Bounds from closed walks for the Falicov–Kimball model on the simple cubic lattice at n = 1

Spin-½ electrons move on an infinite three-dimensional lattice. The bond vectors, in the lattice basis, are (1,0,0), (0,1,0), (0,0,1). Each site has six bonds.

  H = −Σ_bonds t↑ T↑_ij + Σ_sites U d_i,

with T↑_ij = c†_i↑ c_j↑ + h.c., n_i = n_i↑ + n_i↓ and d_i = n_i↑ n_i↓. Here t↑ = 1 and U = 4. There is n = 1 electron per site, with any magnetization, and e is the ground-state energy per site. What do closed walks prove about e and ⟨d⟩?

Bounds are rounded outwards (lower ones down, upper ones up). Gaps come from the printed bounds.

The Langer–Mattis bound. The lattice is bipartite, so averaging over particle–hole conjugation makes every ⟨n_iσ⟩ = ½. Then b_iσ = (2n_i,−σ − 1)c_iσ has {b, b†} = 1 and ⟨{c, b†}⟩ = 0, so c and b obey Pauli's principle as two orbitals would. Since d = (c†b + b†c)/4 + n_σ/2, H is quadratic in them apart from U/4 per site, and a level ε of the spin-up hopping matrix gives the block [[ε, 1], [1, 0]] for spin up, which takes all of U. Filling the negative levels gives
  e ≥ 1 − avg √(0.25ε² + 1),
where avg is the mean over that matrix's spectrum. Freezing the down spins on either sublattice, with equal probability, puts the up spins in a staggered potential ±2, so
  e ≤ 1 − avg √(0.25ε² + 1). The two expressions agree, so this is the exact energy.

The band is ε = −2 cos k₁ − 2 cos k₂ − 2 cos k₃. Let w count the walks of j steps to each site. Then Σw², averaged over the start, is M_2j = avg ε^2j.
  From the origin, by j:
    1: 1 on (−1,0,0), (0,−1,0), (0,0,−1), (0,0,1), (0,1,0), (1,0,0). Σw² = 6.
    2: 6 on (0,0,0); 2 on (−1,−1,0), (−1,0,−1), (−1,0,1), (−1,1,0), (0,−1,−1), (0,−1,1), (0,1,−1), (0,1,1), (1,−1,0), (1,0,−1), (1,0,1), (1,1,0); 1 on (−2,0,0), (0,−2,0), (0,0,−2), (0,0,2), (0,2,0), (2,0,0). Σw² = 90.
    3: 15 on 6 sites; 6 on 8 sites; 3 on 24 sites; 1 on 6 sites. Σw² = 1860.
    4: 90 on (0,0,0); 48 on 12 sites; 28 on 6 sites; 12 on 24 sites; 6 on 12 sites; 4 on 24 sites; 1 on 6 sites. Σw² = 44730.
    5: 310 on 6 sites; 180 on 8 sites; 110 on 24 sites; 45 on 6 sites; 30 on 24 sites; 20 on 24 sites; 10 on 24 sites; 5 on 24 sites; 1 on 6 sites. Σw² = 1172556.
    6: 1860 on (0,0,0); 1200 on 12 sites; 795 on 6 sites; 480 on 24 sites; 300 on 12 sites; 210 on 24 sites; 90 on 8 sites; 66 on 6 sites; 60 on 48 sites; 30 on 24 sites; 20 on 12 sites; 15 on 24 sites; 6 on 24 sites; 1 on 6 sites. Σw² = 32496156.
So M_2 = 6, M_4 = 90, M_6 = 1860, M_8 = 44730, M_10 = 1172556 and M_12 = 32496156.

In x = ε², the square root has negative even derivatives and positive odd ones. So Gauss's quadrature overestimates its mean, and Radau's, with an extra node at x = 0, underestimates it.
  One Gauss node, at M_2: e ≥ 1 − √(0.25 × 6 + 1) ≥ −0.5812.
  One Radau node, at M_4/M_2 = 15 with weight M_2²/M_4 = 0.4: 1 − (0.6) × 1 − (0.4)√(0.25 × 15 + 1) gives e ≤ −0.4717.
More nodes are zeros of the orthogonal polynomials P_(j+1) = εP_j − a_j P_(j−1), with a_j = 6, 9, 85/9, 77/9, 60849/6545, ≈8.9000. Numbers marked ≈ are rounded from exact fractions, which the later steps use. An equation with ≈ has rounded coefficients, and the nodes solve the exact one. Each sum is of weight × square root, and its bound is certified from unrounded values.
  Gauss, to M_6: 9x² − 220x + 510 = 0 at 2.59330 and 21.85114; 0.82310 × 1.28387 + 0.17690 × 2.54220 ≈ 1.50647, so e ≥ −0.5065.
  Radau, to M_8: x² − 33x + 185 = 0 at 7.15923 and 25.84077; 0.41622 × 1.00000 + 0.48633 × 1.67027 + 0.09745 × 2.73134 ≈ 1.49469, so e ≤ −0.4946.
  Gauss, to M_10: x³ − 42.297x² + 412.26x − 526.83 ≈ 0 at 1.50080, 12.33279 and 28.46343; 0.67197 × 1.17269 + 0.26938 × 2.02069 + 0.05865 × 2.84883 ≈ 1.49943, so e ≥ −0.4995.
  Radau, to M_12: x³ − 51.197x² + 705.96x − 2173.3 ≈ 0 at 4.31506, 16.67212 and 30.20984; 0.31532 × 1.00000 + 0.47988 × 1.44179 + 0.16676 × 2.27333 + 0.03804 × 2.92446 ≈ 1.49755, so e ≤ −0.4975.
Walks of 16 steps give −0.49835 ≤ e ≤ −0.49799, and of 24 steps give −0.49812 ≤ e ≤ −0.49809, and of 32 steps give −0.49811 ≤ e ≤ −0.49810, in 0.1 s.

Anderson's bound instead spreads one cell of H − μN over equivalent terms of an operator h on the sites 001 010 011 012 021 111, numbered from 1, and takes its lowest level over all particle numbers. Sites are named by position, so 100 is the site at (1,0,0). The best weights, at μ = 2, round to
  h = −3(T↑_13 + T↑_23 + T↑_34 + T↑_35 + T↑_36)/5 + 4 d_3 − 2 n_3.
With 0, 1, 2, … electrons the lowest levels are about 0.00, −2.673, −2.673, −2.673, −2.673, −2.673, −2.673, −2.673, −2.673, −2.673, −2.673, −2.673, 0.00. The proved minimum gives e ≥ −2.67333 + 2 = −0.67333.
Below, U varies, and the best bounds' gap is relative to |upper bound|.
U | Langer–Mattis | cluster | upper bound | gap
1 | −0.80837 | −1.11474 | −0.80641 | 0.24%
2 | −0.67323 | −0.93179 | −0.67308 | 0.022%
4 | −0.49811 | −0.67333 | −0.49810 | last digit
8 | −0.31800 | −0.40832 | −0.31799 | last digit
16 | −0.17797 | −0.21901 | −0.17796 | last digit
The cluster is better in no row.

Thus, at U = 4, −0.49811 ≤ e ≤ −0.49810. The lower bound comes from walks of 32 steps, by a separate certificate that is not shown. Since e is concave in U with slope ⟨d⟩, the chord to U = 8 gives ⟨d⟩ ≥ (−0.31800 + 0.49810)/4 ≥ 0.045, and that to U = 2 gives ⟨d⟩ ≤ (−0.49810 + 0.67323)/2 ≤ 0.088. Uncertified, the exact formula's slope is 0.067.